Moment bounds for two spin-1 ions joined by a ligand at 150°

The cluster has six orbitals and eight electrons, with model parameters in eV:
- ions A and B: orbitals d₁ and d₂ at ε = 0; U = 3, J = 0.5
- ligand L: orbitals x and y at ε = −6; U = 4, J = 1.2
Each atom has Σ εᵢnᵢ + U Σ nᵢ↑nᵢ↓, plus Kanamori's (U − 5J/2)nᵢnⱼ − 2J Sᵢ·Sⱼ + J(c†ᵢ↑c†ᵢ↓cⱼ↓cⱼ↑ + h.c.) for each pair of its orbitals. The hopping −t Σσ (c†ᵢσ cⱼσ + h.c.) has t = 0.58 for A(d₁)–L(x); t = −0.58 for B(d₁)–L(x); t = 0.16 for A(d₁)–L(y) and B(d₁)–L(y).

E(S) is this finite model's lowest energy with total spin S, measured from −9 eV, the rounded minimum without hopping. Do high-degree operators on single atoms or bilinears between atoms give the better lower bound?

Bounds are rounded outwards (lower ones down, upper ones up). Gaps and percentages come from the printed numbers, and those marked ≤ are rounded up.

Writing n(s) for n electrons with spin s, the interacting atoms have these lowest energies at and near their fillings:
- A and B: 1(1/2) at 0; 2(0) at 2.5; 2(1) at 1.5; 3(1/2) at 6.5
- L: 2(0) at −9.2; 2(1) at −11.6; 3(1/2) at −12; 4(0) at −12

Without hopping, a lowest state has 2(1) on A, 4(0) on L and 2(1) on B, at 1.5 − 12 + 1.5. With it, numerical eigenvectors give E(0) ≤ −0.14595, E(1) ≤ −0.14442 and E(2) ≤ −0.14132. For certified lower bounds we minimize ⟨H⟩ over symmetric moments that make ⟨X†Y⟩ positive semidefinite for X and Y in one list for the whole cluster, in a state annihilated by Σnᵢ − 8, by the total Sᶻ − S and S⁺, and by operators that lead to an impossible sector. The list always has 1, c, c† and the bilinears within each atom.

One route adds the bilinears between atoms, which gives the D, Q and G conditions. The other makes each interacting atom's density matrix positive, and adds the spin-½ parts of its cubic operators c†cc and quintic ones c†c†ccc, with adjoints, in which just one orbital, a hopping one, appears an odd number of times. For example, with A's orbitals numbered in order, the commutator of c₁↑ with that atom's energy is 3n₁↓c₁↑ + 1.5n₂↑c₁↑ + 2n₂↓c₁↑ − 0.5S⁻₂c₁↓ + 0.5c†₁↓c₂↓c₂↑. Spin dressing adds Sᶻc↑ + S⁻c↓, with an ion's spin and another atom's hopping electron.

constraints | moments for each S | seconds | E(0) ≥ | E(1) ≥ | E(2) ≥ | gap/|E(0)|
atomic density matrices | 87, 173, 173 | 0.2 | −0.263 | −0.2091 | −0.14135 | 80%
those + cubic | 207, 413, 413 | 1 | −0.1474 | −0.1466 | −0.14133 | 0.99%
those + cubic + quintic | 487, 973, 973 | 5.3 | −0.1471 | −0.1462 | −0.14133 | 0.79%
DQG | 153, 354, 354 | 0.6 | −0.14659 | −0.14443 | −0.14133 | 0.44%
DQG + atomic density matrices | 163, 371, 371 | 0.7 | −0.14659 | −0.14443 | −0.14133 | 0.44%
both routes | 523, 1091, 1091 | 10 | −0.14604 | −0.14443 | −0.14133 | 0.062%
both + spin dressing | 636, 1343, 1343 | 20 | −0.14597 | −0.14443 | −0.14133 | ≤0.02%

For the singlet, which hopping takes down to −0.146 eV, the atomic route leaves 1.8 times the gap that DQG does. The trial states put the triplet 1.53 meV above the singlet, and the table proves at least 1.52 meV. These are some uncertified optimal moments for S = 0, each rounded on its own, where a hop is Σσ (c†c + h.c.).

mean of | first row | with cubic | DQG | last row | trial state, symmetrized
electrons in A(d₁) | 1.000 | 1.005 | 1.014 | 1.014 | 1.014
electrons in A(d₂) | 1.025 | 1.010 | 1.000 | 1.000 | 1.000
electrons in L(x) | 1.950 | 1.972 | 1.973 | 1.973 | 1.973
electrons in L(y) | 2.000 | 1.998 | 1.998 | 1.998 | 1.998
electrons in B(d₁) | 1.000 | 1.005 | 1.014 | 1.014 | 1.014
electrons in B(d₂) | 1.025 | 1.010 | 1.000 | 1.000 | 1.000
spin squared on A | 1.969 | 1.979 | 1.980 | 1.981 | 1.981
spin squared on B | 1.969 | 1.979 | 1.980 | 1.981 | 1.981
hop A(d₁)–L(x) | 0.442 | 0.241 | 0.240 | 0.237 | 0.237
hop A(d₁)–L(y) | 0.003 | 0.061 | 0.057 | 0.058 | 0.058
hop L(x)–B(d₁) | −0.442 | −0.241 | −0.240 | −0.237 | −0.237
hop L(y)–B(d₁) | 0.003 | 0.061 | 0.057 | 0.058 | 0.058
spin product of A and B | −1.950 | −1.968 | −1.969 | −1.970 | −1.970

Scaling every hopping changes the comparison as follows, leaving out S = 2 (within 1 meV throughout).

S | factor | E(S) ≤ | with cubic | gap | DQG | gap
0 | 0.25 | −0.009054 | −0.009062 | 0.088% | −0.009058 | ≤0.05%
0 | 0.5 | −0.036276 | −0.03638 | 0.29% | −0.036319 | 0.12%
0 | 2 | −0.5938 | −0.6119 | 3.0% | −0.6018 | 1.3%
0 | 4 | −2.3775 | −2.525 | 6.2% | −2.4122 | 1.5%
1 | 0.25 | −0.009048 | −0.009060 | 0.13% | −0.009049 | ≤0.02%
1 | 0.5 | −0.036175 | −0.03634 | 0.46% | −0.036176 | ≤0.01%
1 | 2 | −0.57454 | −0.6005 | 4.5% | −0.57455 | ≤0.01%
1 | 4 | −2.29935 | −2.449 | 6.5% | −2.29936 | ≤0.01%